A Jastrow factor for the transverse-field Ising model on a graph of six sites and six bonds

Each site has a spin ½ with Pauli matrices X, Y, Z, and a string is a product of these. Enclose the lowest eigenvalue E₀ of
  (a) H = −3Z₁Z₂ − 3Z₂Z₃ − Z₃Z₄ + Z₄Z₅ + Z₄Z₆ − Z₅Z₆ − 2X₁ − 4X₂ − X₃ − 2X₄ − 4X₅ − 4X₆
  (b) H = 2Z₁Z₂ + 2Z₂Z₃ + Z₃Z₄ + 2Z₄Z₅ + 2Z₄Z₆ + 2Z₅Z₆ − 4X₁ − 4X₂ − X₃ − X₄ − 4X₅ − 4X₆

Bounds are rounded outwards (lower ones down, upper ones up). Percentages come from the rounded numbers as printed.

(a) Call a bond broken if its ZZ term is positive, and let ψ be the product of a factor x for each broken bond. No off-diagonal element of H is positive, so the least value of Hψ/ψ is a lower bound (Barta). Flipping a spin multiplies ψ by x for each of its bonds that breaks, and by 1/x for each that heals. Divide the size of each ZZ coupling into shares for its first and second site. Then Hψ/ψ is a sum over sites of a field term, the coefficient of X times those factors, and a bond term, the shares of the broken bonds minus those of the others. Each site can be minimized separately. Take
bond | x | shares of its two sites
1–2 | 3/5 | 5/4, 7/4
2–3 | 2/3 | 5/2, 1/2
3–4 | 3/4 | 1/4, 3/4
4–5 | 6/7 | 1/4, 3/4
4–6 | 6/7 | 1/4, 3/4
5–6 | 6/7 | 1/2, 1/2
Each line names a site's bonds, and gives its field term plus its bond term for every pattern, in binary order with 1 for broken (00, 01, 10, 11 for two bonds):
  site 1 (1–2), x = (3/5), shares (5/4): −6/5 − 5/4, −10/3 + 5/4; least −49/20
  site 2 (1–2, 2–3), x = (3/5, 2/3), shares (7/4, 5/2): −8/5 − 17/4, −18/5 + 3/4, −40/9 − 3/4, −10 + 17/4; least −117/20
  site 3 (2–3, 3–4), x = (2/3, 3/4), shares (1/2, 1/4): −1/2 − 3/4, −8/9 − 1/4, −9/8 + 1/4, −2 + 3/4; least −5/4
  site 4 (3–4, 4–5, 4–6), x = (3/4, 6/7, 6/7), shares (3/4, 1/4, 1/4): −54/49 − 5/4, −3/2 − 3/4, −3/2 − 3/4, −49/24 − 1/4, −96/49 + 1/4, −8/3 + 3/4, −8/3 + 3/4, −98/27 + 5/4; least −257/108
  sites 5 (4–5, 5–6) and 6 (4–6, 5–6), x = (6/7, 6/7), shares (3/4, 1/2): −144/49 − 5/4, −4 − 1/4, −4 + 1/4, −49/9 + 5/4; least −17/4
So E₀ ≥ −49/20 − 117/20 − 5/4 − 257/108 − 17/4 − 17/4 = −2758/135 ≥ −20.4297.

For an upper bound, take these blocks side by side (unnormalized, with Z = 1 on ↑):
  5|↑↑↑⟩ + 2|↑↑↓⟩ + 2|↑↓↑⟩ + 2|↑↓↓⟩ + 2|↓↑↑⟩ + 2|↓↑↓⟩ + 2|↓↓↑⟩ + 5|↓↓↓⟩ on sites 1, 2 and 3, with ⟨X₁⟩ = ⟨X₂⟩ = ⟨X₃⟩ = 28/37, ⟨Z₃⟩ = 0, ⟨Z₁Z₂⟩ = ⟨Z₂Z₃⟩ = 21/37
  3|↑↑↑⟩ + 3|↑↑↓⟩ + 3|↑↓↑⟩ + 4|↑↓↓⟩ + 4|↓↑↑⟩ + 3|↓↑↓⟩ + 3|↓↓↑⟩ + 3|↓↓↓⟩ on sites 4, 5 and 6, with ⟨X₄⟩ = ⟨X₅⟩ = ⟨X₆⟩ = 42/43, ⟨Z₄⟩ = 0, ⟨Z₄Z₅⟩ = ⟨Z₄Z₆⟩ = −7/43, ⟨Z₅Z₆⟩ = 7/43
A term's mean is the product of its parts' means in the blocks. This gives ⟨H⟩ = −3·(21/37) − 3·(21/37) − 7/43 − 7/43 − 7/43 − 2·(28/37) − 4·(28/37) − 28/37 − 2·(42/43) − 4·(42/43) − 4·(42/43) ≤ −18.9585.

Hence −20.4297 ≤ E₀ ≤ −18.9585, a gap of 7.8% of the trial energy's depth below the spectrum's mean (at 0). Numerically (uncertified) E₀ ≈ −19.1950, so the lower bound has 84% of the slack.

(b) Take
bond | x | shares of its two sites
1–2 | 3/4 | 5/4, 3/4
2–3 | 3/4 | 7/4, 1/4
3–4 | 3/4 | 1/2, 1/2
4–5 | 3/4 | 1/4, 7/4
4–6 | 3/4 | 1/4, 7/4
5–6 | 3/4 | 1, 1
The site terms are
  site 1 (1–2), x = (3/4), shares (5/4): −3 − 5/4, −16/3 + 5/4; least −17/4
  site 2 (1–2, 2–3), x = (3/4, 3/4), shares (3/4, 7/4): −9/4 − 5/2, −4 + 1, −4 − 1, −64/9 + 5/2; least −5
  site 3 (2–3, 3–4), x = (3/4, 3/4), shares (1/4, 1/2): −9/16 − 3/4, −1 + 1/4, −1 − 1/4, −16/9 + 3/4; least −21/16
  site 4 (3–4, 4–5, 4–6), x = (3/4, 3/4, 3/4), shares (1/2, 1/4, 1/4): −27/64 − 1, −3/4 − 1/2, −3/4 − 1/2, −4/3, −3/4, −4/3 + 1/2, −4/3 + 1/2, −64/27 + 1; least −91/64
  sites 5 (4–5, 5–6) and 6 (4–6, 5–6), x = (3/4, 3/4), shares (7/4, 1): −9/4 − 11/4, −4 − 3/4, −4 + 3/4, −64/9 + 11/4; least −5
So E₀ ≥ −17/4 − 5 − 21/16 − 91/64 − 5 − 5 = −1407/64 ≥ −21.9844.

For an upper bound, take these blocks side by side:
  2|↑↑↑⟩ + 5|↑↑↓⟩ + 4|↑↓↑⟩ + 4|↑↓↓⟩ + 3|↓↑↑⟩ + 7|↓↑↓⟩ + 3|↓↓↑⟩ + 4|↓↓↓⟩ on sites 1, 2 and 3, with ⟨X₁⟩ = 23/24, ⟨X₂⟩ = 65/72, ⟨X₃⟩ = 59/72, ⟨Z₃⟩ = −17/36, ⟨Z₁Z₂⟩ = −1/4, ⟨Z₂Z₃⟩ = −3/8
  3|↑↑↑⟩ + 5|↑↑↓⟩ + 5|↑↓↑⟩ + 6|↑↓↓⟩ + 3|↓↑↑⟩ + 3|↓↑↓⟩ + 3|↓↓↑⟩ + 2|↓↓↓⟩ on sites 4, 5 and 6, with ⟨X₄⟩ = 17/21, ⟨Z₄⟩ = 32/63, ⟨X₅⟩ = ⟨X₆⟩ = 20/21, ⟨Z₄Z₅⟩ = ⟨Z₄Z₆⟩ = −16/63, ⟨Z₅Z₆⟩ = −5/63
This gives ⟨H⟩ = 2·(−1/4) + 2·(−3/8) + (−17/36)·(32/63) + 2·(−16/63) + 2·(−16/63) + 2·(−5/63) − 4·(23/24) − 4·(65/72) − 59/72 − 17/21 − 4·(20/21) − 4·(20/21) ≤ −19.3569.

Hence −21.9844 ≤ E₀ ≤ −19.3569, a gap of 14% of the trial energy's depth below the spectrum's mean (at 0). Numerically E₀ ≈ −19.6592, so the lower bound has 88% of the slack.